Solvable potentials from below for a Coulomb-plus-quadratic potential in three dimensions

(a) A particle in three dimensions has H = −∇² + V with V = r² + 1/r (ħ²/2m = 1). E₀ < E₁ < … are its levels among radial states. Bound the first levels from below, each by its own solvable potential, and enclose the spacing E₁ − E₀.
(b) As in (a), with V = 2r² + 1/r.

Bounds are rounded outwards (lower ones down, upper ones up). Percentages and bounds on E₁ − E₀ come from the rounded numbers as printed.

(a) Here ∇²ψ = ψ″ + 2ψ′/r, with weight r².

By the min–max principle, V ≥ V₀ + C everywhere puts each level at least C above the matching level of V₀. The best V₀ can differ for each n.

Level n = 0. The harmonic potential V₀ = 25r²/36 has levels eₙ = (5/6)(4n + 3). Since
  r(V − V₀ − 5/4) = 11r³/36 − 5r/4 + 1 = (r − 1)²(11r/36 + 1/9) + (1/2)(r − 4/3)² ≥ 0
min–max gives E₀ ≥ 5/2 + 5/4 = 15/4.

Level n = 1. The harmonic potential V₀ = 225r²/256 has levels eₙ = (15/16)(4n + 3). Since
  r(V − V₀ − 23/25) = 31r³/256 − 23r/25 + 1 = (r − 8/5)²(31r/256 + 31/80) + r/100 + 1/125 ≥ 0
min–max gives E₁ ≥ 105/16 + 23/25 = 2993/400.

Level n = 2. The harmonic potential V₀ = 576r²/625 has levels eₙ = (24/25)(4n + 3). Since
  r(V − V₀ − 4/5) = 49r³/625 − 4r/5 + 1 = (49/625)r(r − 2)² + (196/625)(r − 87/49)² + 349/30625 ≥ 0
min–max gives E₂ ≥ 264/25 + 4/5 = 284/25.

Upper bounds. The eigenvalues of H on any two-dimensional subspace, its Ritz values, lie above E₀ and E₁ in turn. Take φ = r² e^(−5r/2) and the orthogonal χ = (r − 7/5)φ. Matrix elements are taken as (g, Hh) = ∫(g′h′ + Vgh). Averaging over the normalized φ², ⟨rⁿ⁺¹⟩/⟨rⁿ⟩ = (n + 7)/5, so ⟨1/r²⟩ = 5/6, ⟨1/r⟩ = 5/6, ⟨r⟩ = 7/5, ⟨r²⟩ = 56/25, ⟨r³⟩ = 504/125 and ⟨r⁴⟩ = 1008/125. Then
  (φ, Hφ) = ⟨r² + 25/4 − 9/r + 4/r²⟩ = 56/25 + 25/4 − 15/2 + 10/3 = 1297/300
  (φ, Hχ) = ⟨r³ − 7r²/5 + 25r/4 − 81/4 + 93/(5r) − 28/(5r²)⟩ = 504/125 − 392/125 + 35/4 − 81/4 + 31/2 − 14/3 = 86/375
  (χ, Hχ) = ⟨r⁴ − 14r³/5 + 821r²/100 − 63r/2 + 1069/20 − 861/(25r) + 196/(25r²)⟩ = 1008/125 − 7056/625 + 11494/625 − 441/10 + 1069/20 − 287/10 + 98/15 = 17611/7500
  ‖χ‖² = ⟨r² − 14r/5 + 49/25⟩ = 56/25 − 98/25 + 49/25 = 7/25
The Ritz values solve (E − 1297/300)(E − 17611/2100) = 7396/39375, so E₀ ≤ 2669/420 − √((711/350)² + 7396/39375) < 4.28 and E₁ ≤ 2669/420 + √((711/350)² + 7396/39375) < 8.44.

So 3.75 ≤ E₀ ≤ 4.28 and 7.48 ≤ E₁ ≤ 8.44, which gives 3.20 ≤ E₁ − E₀ ≤ 4.69. Numerically (not certified) the levels are 4.058, 7.910 and 11.819, so the lower bounds 3.75, 7.48 and 11.36 miss by 8.0%, 11% and 12% of the first spacing.

(b) Level n = 0. The harmonic potential V₀ = 16r²/9 has levels eₙ = (4/3)(4n + 3). Since
  r(V − V₀ − 9/8) = 2r³/9 − 9r/8 + 1 = (r − 3/2)²(2r/9 + 5/48) + (9/16)(r − 7/6)² ≥ 0
min–max gives E₀ ≥ 4 + 9/8 = 41/8.

Level n = 1. With the same comparison to V₀ = 16r²/9, min–max gives E₁ ≥ 28/3 + 9/8 = 251/24.

Level n = 2. The harmonic potential V₀ = 49r²/25 has levels eₙ = (7/5)(4n + 3). Since
  r(V − V₀ − 16/25) = r³/25 − 16r/25 + 1 = (1/25)r(r − 2)² + (4/25)(r − 5/2)² ≥ 0
min–max gives E₂ ≥ 77/5 + 16/25 = 401/25.

Upper bounds. Take φ = r² e^(−3r) and the orthogonal χ = (r − 7/6)φ. Averaging over the normalized φ², ⟨rⁿ⁺¹⟩/⟨rⁿ⟩ = (n + 7)/6, so ⟨1/r²⟩ = 6/5, ⟨1/r⟩ = 1, ⟨r⟩ = 7/6, ⟨r²⟩ = 14/9, ⟨r³⟩ = 7/3 and ⟨r⁴⟩ = 35/9. Then
  (φ, Hφ) = ⟨2r² + 9 − 11/r + 4/r²⟩ = 28/9 + 9 − 11 + 24/5 = 266/45
  (φ, Hχ) = ⟨2r³ − 7r²/3 + 9r − 49/2 + 113/(6r) − 14/(3r²)⟩ = 14/3 − 98/27 + 21/2 − 49/2 + 113/6 − 28/5 = 73/270
  (χ, Hχ) = ⟨2r⁴ − 14r³/3 + 211r²/18 − 38r + 647/12 − 1043/(36r) + 49/(9r²)⟩ = 70/9 − 98/9 + 1477/81 − 133/3 + 647/12 − 1043/36 + 98/15 = 1837/810
  ‖χ‖² = ⟨r² − 7r/3 + 49/36⟩ = 14/9 − 49/18 + 49/36 = 7/36
The Ritz values solve (E − 266/45)(E − 3674/315) = 5329/14175, so E₀ ≤ 2768/315 − √((302/105)² + 5329/14175) < 5.85 and E₁ ≤ 2768/315 + √((302/105)² + 5329/14175) < 11.73.

So 5.12 ≤ E₀ ≤ 5.85 and 10.45 ≤ E₁ ≤ 11.73, which gives 4.60 ≤ E₁ − E₀ ≤ 6.61. Numerically (not certified) the levels are 5.513, 10.987 and 16.534, so the lower bounds 5.12, 10.45 and 16.04 miss by 7.2%, 9.8% and 9.0% of the first spacing.